Josephson-coupled rotors on a tree of six sites

Each site has an angle θᵢ of period 2π, with Lᵢ = −i∂/∂θᵢ and θᵢⱼ = θᵢ − θⱼ. Enclose the lowest eigenvalue E₀ of
  (a) H = 3L₁² + L₂² + 3L₃² + L₄² + 3L₅² + 3L₆² − 60 cos θ₁₂ − 60 cos θ₂₃ − 60 cos θ₂₄ − 60 cos θ₄₅ − 60 cos θ₄₆
  (b) H = L₁² + L₂² + L₃² + L₄² + L₅² + L₆² − 30 cos θ₁₂ − 30 cos θ₂₃ − 40 cos θ₂₄ − 30 cos θ₄₅ − 30 cos θ₄₆
  (c) H = L₁² + L₂² + 2L₃² + 3L₄² + 2L₅² + L₆² − 20 cos θ₁₂ − 30 cos θ₂₃ − 8 cos θ₂₄ − 20 cos θ₄₅ − 8 cos θ₄₆
  (d) H = 3L₁² + 2L₂² + 3L₃² + 2L₄² + 3L₅² + 3L₆² − 60 cos θ₁₂ − 60 cos θ₂₃ − 16 cos θ₂₄ − 60 cos θ₄₅ − 60 cos θ₄₆

Bounds are rounded outwards (lower ones down, upper ones up). Percentages come from the rounded numbers as printed.

(a) For positive ψ, the least value of Hψ/ψ is a lower bound (Barta). Take ln ψ = 2 cos θ₁₂ + 2 cos θ₂₃ + (5/2) cos θ₂₄ + 2 cos θ₄₅ + 2 cos θ₄₆. With aᵢⱼ for its coefficients and sᵢ = Σⱼ aᵢⱼ, Lᵢ²ψ/ψ = Σⱼ aᵢⱼ cos θᵢⱼ − (Σⱼ aᵢⱼ sin θᵢⱼ)², and by Cauchy–Schwarz the square is at most sᵢΣⱼ aᵢⱼ sin²θᵢⱼ. The sites have s = 2, 13/2, 2, 13/2, 2, 2. For H = Σ CᵢLᵢ² − Σ Jᵢⱼ cos θᵢⱼ, a bond with cosine c then contributes at least −aᵢⱼ(Cᵢsᵢ + Cⱼsⱼ)(1 − c²) − [Jᵢⱼ − aᵢⱼ(Cᵢ + Cⱼ)]c:
  1–2, 2–3, 4–5, 4–6: −25(1 − c²) − 52c ≥ −52, at c = 1
  2–4: −(65/2)(1 − c²) − 55c ≥ −725/13, at c = 11/13
Adding the minima, E₀ ≥ −3429/13 ≥ −263.7693.

For an upper bound, take cos¹⁰(θ₁₂/2) cos¹⁰(θ₂₃/2) cos¹⁴(θ₂₄/2) cos¹⁰(θ₄₅/2) cos¹⁰(θ₄₆/2). These bonds form a tree, so their angles are independent. A power n has ⟨cos θ⟩ = n/(n + 1), and adds n²/(8n − 4) to ⟨L²⟩ at each end. So ⟨H⟩ = 4·(25/19) + 4·(25/19) + 2·(49/27) + 4·(25/19) + 4·(25/19) − 60·(10/11) − 60·(10/11) − 60·(14/15) − 60·(10/11) − 60·(10/11) ≤ −249.4995.

Hence −263.7693 ≤ E₀ ≤ −249.4995, a gap of 28% of the trial energy's height above the classical minimum (300 − 249.4995 = 50.5005).

(b) Take ln ψ = 2 cos θ₁₂ + 2 cos θ₂₃ + (3/2) cos θ₂₄ + 2 cos θ₄₅ + 2 cos θ₄₆. The sites have s = 2, 11/2, 2, 11/2, 2, 2. The bonds give
  1–2, 2–3, 4–5, 4–6: −15(1 − c²) − 26c ≥ −394/15, at c = 13/15
  2–4: −(33/2)(1 − c²) − 37c ≥ −37, at c = 1
Adding the minima, E₀ ≥ −2131/15 ≥ −142.0667.

For an upper bound, take cos¹⁰(θ₁₂/2) cos¹⁰(θ₂₃/2) cos¹²(θ₂₄/2) cos¹⁰(θ₄₅/2) cos¹⁰(θ₄₆/2). So ⟨H⟩ = 2·(25/19) + 2·(25/19) + 2·(36/23) + 2·(25/19) + 2·(25/19) − 30·(10/11) − 30·(10/11) − 40·(12/13) − 30·(10/11) − 30·(10/11) ≤ −132.3572.

Hence −142.0667 ≤ E₀ ≤ −132.3572, a gap of 35% of the trial energy's height above the classical minimum (160 − 132.3572 = 27.6428).

(c) Take ln ψ = (3/2) cos θ₁₂ + 2 cos θ₂₃ + (1/2) cos θ₂₄ + cos θ₄₅ + (1/2) cos θ₄₆. The sites have s = 3/2, 4, 2, 2, 1, 1/2. The bonds give
  1–2: −(33/4)(1 − c²) − 17c ≥ −17, at c = 1
  2–3: −16(1 − c²) − 24c ≥ −25, at c = 3/4
  2–4: −5(1 − c²) − 6c ≥ −34/5, at c = 3/5
  4–5: −8(1 − c²) − 15c ≥ −481/32, at c = 15/16
  4–6: −(13/4)(1 − c²) − 6c ≥ −313/52, at c = 12/13
Adding the minima, E₀ ≥ −69.8505.

For an upper bound, take cos⁸(θ₁₂/2) cos⁸(θ₂₃/2) cos⁴(θ₂₄/2) cos⁴(θ₄₅/2) cos⁴(θ₄₆/2). So ⟨H⟩ = 2·(16/15) + 3·(16/15) + 4·(4/7) + 5·(4/7) + 4·(4/7) − 20·(8/9) − 30·(8/9) − 8·(4/5) − 20·(4/5) − 8·(4/5) ≤ −60.4825.

Hence −69.8505 ≤ E₀ ≤ −60.4825, a gap of 37% of the trial energy's height above the classical minimum (86 − 60.4825 = 25.5175).

(d) Take ln ψ = 2 cos θ₁₂ + 2 cos θ₂₃ + (1/2) cos θ₂₄ + 2 cos θ₄₅ + 2 cos θ₄₆. The sites have s = 2, 9/2, 2, 9/2, 2, 2. The bonds give
  1–2, 2–3, 4–5, 4–6: −30(1 − c²) − 50c ≥ −305/6, at c = 5/6
  2–4: −9(1 − c²) − 14c ≥ −130/9, at c = 7/9
Adding the minima, E₀ ≥ −1960/9 ≥ −217.7778.

For an upper bound, take cos⁸(θ₁₂/2) cos⁸(θ₂₃/2) cos⁴(θ₂₄/2) cos⁸(θ₄₅/2) cos⁸(θ₄₆/2). So ⟨H⟩ = 5·(16/15) + 5·(16/15) + 4·(4/7) + 5·(16/15) + 5·(16/15) − 60·(8/9) − 60·(8/9) − 16·(4/5) − 60·(8/9) − 60·(8/9) = −7088/35 ≤ −202.5142.

Hence −217.7778 ≤ E₀ ≤ −202.5142, a gap of 29% of the trial energy's height above the classical minimum (256 − 202.5142 = 53.4858).